Choosing moments to bound the energy of a C₁₀H₈ cation with two squares in the Hubbard model

The neutral parent is C₁₀H₈, with the SMILES C=CC1=C(C2=CC=C2)C=C1. Its 10 carbons, numbered in that order, have one π orbital each, and the 11 bonds are 1–2–…–8, 9–10, 3–10, 4–9 and 5–8. The Hamiltonian is H = −t Σ hᵢⱼ + U Σ nᵢ↑nᵢ↓, where hᵢⱼ = Σσ (c†ᵢσ cⱼσ + h.c.) hops along a bond. Here t = 1 and U = 4, so energies are in units of t.

E₀ is the lowest energy of this finite lattice model with nine π electrons. Which of 10 families of constraints raise a lower bound on it most cheaply?

Bounds are rounded outwards (lower ones down, upper ones up), and in the table of candidates, shares between 1.5% and 2% are rounded down. Unless stated otherwise, gaps and percentages come from the printed numbers.

The Hückel levels are ±2.410, ±1.917, ±1.139, ±0.465 and 0 (twice), so nine free electrons leave an open shell, with one in the two orbitals at 0, at a total of −11.86. With the interaction, the best determinant found gives E₀ ≤ −5.710, and a Lanczos vector of spin 1/2 over 52,920 determinants gives E₀ ≤ −6.705. Their difference, 0.995, serves as the correlation energy.

A ground state chosen with total Sᶻ = ½ makes the matrix ⟨A†B⟩ positive semidefinite for A, B in any list of operators, and has ⟨A†(Σnᵢ − 9)⟩ = ⟨A†(Sᶻ − ½)⟩ = 0, so the least ⟨H⟩ under these conditions is a lower bound. The first list has 1, cᵢσ, nᵢ, nᵢ↑nᵢ↓, cᵢ↑cᵢ↓, the spins Sᵢ and their adjoints. Averaging over the symmetry (6↔8) leaves 505 unknown moments, and the bound is −11.865, which up to rounding is no better than dropping the interaction. No state has the optimal moments found. They make atom 2 empty, single and double with probabilities p₀ = 0.0002, p₁ = 0.9998 and p₂ = 0.0000, for which Cauchy–Schwarz limits √(⟨h₁₂⟩² + ⟨h₂₃⟩²) to √(8p₁)(√p₀ + √p₂) = 0.04, yet they have √(1.590² + 1.111²) = 1.94.

At atom 3 the equations of motion are
  [c₃↑, H] = −c₂↑ − c₄↑ − c₁₀↑ + 4n₃↓c₃↑,
  [n₃↓c₃↑, H] = 4n₃↓c₃↑ − (n₃↓c₂↑ − S⁻₃c₂↓ + c†₂↓c₃↑c₃↓) − (n₃↓c₄↑ − S⁻₃c₄↓ + c†₄↓c₃↑c₃↓) − (n₃↓c₁₀↑ − S⁻₃c₁₀↓ + c†₁₀↓c₃↑c₃↓).
They suggest some of these 10 candidates, each taken together with adjoints, spin-rotated images and i ↔ j:
- Hubbard operators: nᵢ↓cᵢ↑ on the 10 atoms
- hops: Σσ c†ᵢσ cⱼσ on the 11 bonds
- spin-flip hops: c†ᵢ↑cⱼ↓ on the 11 bonds
- spin-dressed electrons: Sᶻᵢcⱼ↑ + S⁻ᵢcⱼ↓ on the 11 bonds
- charge-dressed electrons: nᵢcⱼ↑ on the 11 bonds
- spin-3/2 operators: S⁺ᵢcⱼ↓ on the 11 bonds
- spin-dressed Hubbard operators: Sᶻᵢ(nⱼ↓ − ½)cⱼ↑ + S⁻ᵢ(nⱼ↑ − ½)cⱼ↓ on the 11 bonds
- distant spin dressings: Sᶻᵢcₖ↑ + S⁻ᵢcₖ↓ on the 11 pairs i, k two bonds apart
- distant pairs: cᵢσ cₖσ′ on the 11 pairs i, k two bonds apart
- two-site density matrices: ρ ⪰ 0 on the 11 bonds

Each round tries every candidate left. The table gives the share of the remaining gap that it closes, and in brackets the moments that it adds. Of those that close at least 2% and a third of the round's largest share, the best per added moment is kept. A row ends when its family is kept, and too large means over 3500 moments. Nothing tried in round 5 reaches 2%, so we stop there. Figures for sets whose bounds aren't printed use unrounded values.

candidate | round 1 | round 2 | round 3 | round 4 | round 5
Hubbard operators | 72% (220) | 59% (166)
hops | 27% (309) | 15% (273) | 0% (273) | 0.1% (249) | 0.1% (207)
spin-flip hops | 1.8% (578) | 11% (542) | 1% (542) | 5% (494) | <0.1% (434)
spin-dressed electrons | 0% (635) | 25% (581) | 46% (841)
charge-dressed electrons | 35% (596) | 9% (542) | 8% (802) | 8% (1259) | too large
spin-3/2 operators | 0% (919) | 4% (874) | 3% (1134) | 14% (1363) | too large
spin-dressed Hubbard operators | <0.1% (696) | 8% (642) | 6% (841) | 29% (1220) | too large
distant spin dressings | 0% (663) | 9% (663) | 44% (862) | 36% (1468)
distant pairs | 0% (417) | 2% (417) | 1% (379) | 8% (379) | 0% (338)
two-site density matrices | 36% (54)

round | added | moments | largest block | seconds for the kept set | E₀ ≥ | gap/correlation energy
1 | two-site density matrices | 559 | 26 | 0.5 | −10.007 | 332%
2 | Hubbard operators | 725 | 26 | 0.6 | −8.058 | 136%
3 | spin-dressed electrons | 1566 | 36 | 3.0 | −7.441 | 74%
4 | distant spin dressings | 3034 | 55 | 15 | −7.176 | 47%

The spin-dressed electrons work together with the two-site density matrices: they raise the bound by under 0.001 in round 1, but by 0.827 in round 2. Once the two-site density matrices are in, the gain from charge-dressed electrons falls from 1.808 to 0.295. Leaving one family out of the final set multiplies its gap by 1.01 (two-site density matrices), 5.0 (Hubbard operators), 1.62 (spin-dressed electrons) and 1.56 (distant spin dressings).

Here are some uncertified moments of the optima found, beside the symmetry-averaged trial state's. Spin correlations are left out where the energy needn't fix them yet.

moment | round 1 | round 2 | round 4 | trial state
⟨n₁⟩ | 0.890 | 0.963 | 0.925 | 0.869
⟨n₂⟩ | 0.968 | 0.932 | 0.905 | 0.881
⟨n₃⟩ | 0.915 | 0.857 | 0.862 | 0.742
⟨n₄⟩ | 0.933 | 0.857 | 0.870 | 0.886
⟨n₅⟩ | 0.930 | 0.862 | 0.877 | 0.909
⟨n₆⟩ | 0.851 | 0.918 | 0.932 | 0.978
⟨n₇⟩ | 0.879 | 0.901 | 0.912 | 0.956
⟨n₁↑n₁↓⟩ | 0.035 | 0.050 | 0.047 | 0.046
⟨n₂↑n₂↓⟩ | 0.072 | 0.085 | 0.079 | 0.083
⟨n₃↑n₃↓⟩ | 0.032 | 0.062 | 0.074 | 0.062
⟨n₄↑n₄↓⟩ | 0.034 | 0.059 | 0.076 | 0.091
⟨n₅↑n₅↓⟩ | 0.042 | 0.063 | 0.076 | 0.091
⟨n₆↑n₆↓⟩ | 0.023 | 0.050 | 0.060 | 0.072
⟨n₇↑n₇↓⟩ | 0.037 | 0.056 | 0.059 | 0.076
⟨h₁₂⟩ | 1.254 | 1.232 | 1.156 | 1.272
⟨h₂₃⟩ | 1.232 | 1.016 | 1.001 | 0.920
⟨h₃₄⟩ | 0.925 | 0.754 | 0.708 | 0.976
⟨h₃,₁₀⟩ | 0.979 | 0.863 | 0.822 | 0.550
⟨h₄₅⟩ | 1.117 | 0.937 | 1.044 | 1.016
⟨h₄₉⟩ | 0.962 | 0.889 | 0.776 | 0.445
⟨h₅₆⟩ | 0.964 | 0.852 | 0.747 | 0.706
⟨S₁·S₂⟩ | – | – | −0.388 | −0.425
⟨S₂·S₃⟩ | – | – | −0.227 | −0.151
⟨S₃·S₄⟩ | – | – | −0.146 | −0.173
⟨S₃·S₁₀⟩ | – | – | −0.208 | −0.046
⟨S₄·S₅⟩ | – | – | −0.230 | −0.260
⟨S₄·S₉⟩ | – | – | −0.201 | −0.056

With the multipliers checked in interval arithmetic, the families kept give −7.176 ≤ E₀ ≤ −6.705. For other values of U, here is the bracket with the first list and Hubbard operators, and the share of it that one more family closes. Families that would need 1800 moments or more in the original model are left out.

U | 1 | 2 | 8 | 16
E₀ ≤ | −10.084 | −8.652 | −4.899 | −3.646
E₀ ≥ | −10.399 | −9.437 | −6.781 | −5.738
hops | 0% | 0% | 0% | 0.1%
spin-flip hops | 0% | 0% | 0% | 0%
spin-dressed electrons | 57% | 52% | 51% | 54%
charge-dressed electrons | 15% | 10% | 18% | 33%
spin-dressed Hubbard operators | 3% | 4% | 13% | 26%
distant spin dressings | 62% | 52% | 41% | 37%
distant pairs | 0% | 0% | 0% | 0%
two-site density matrices | 2% | 1% | 23% | 49%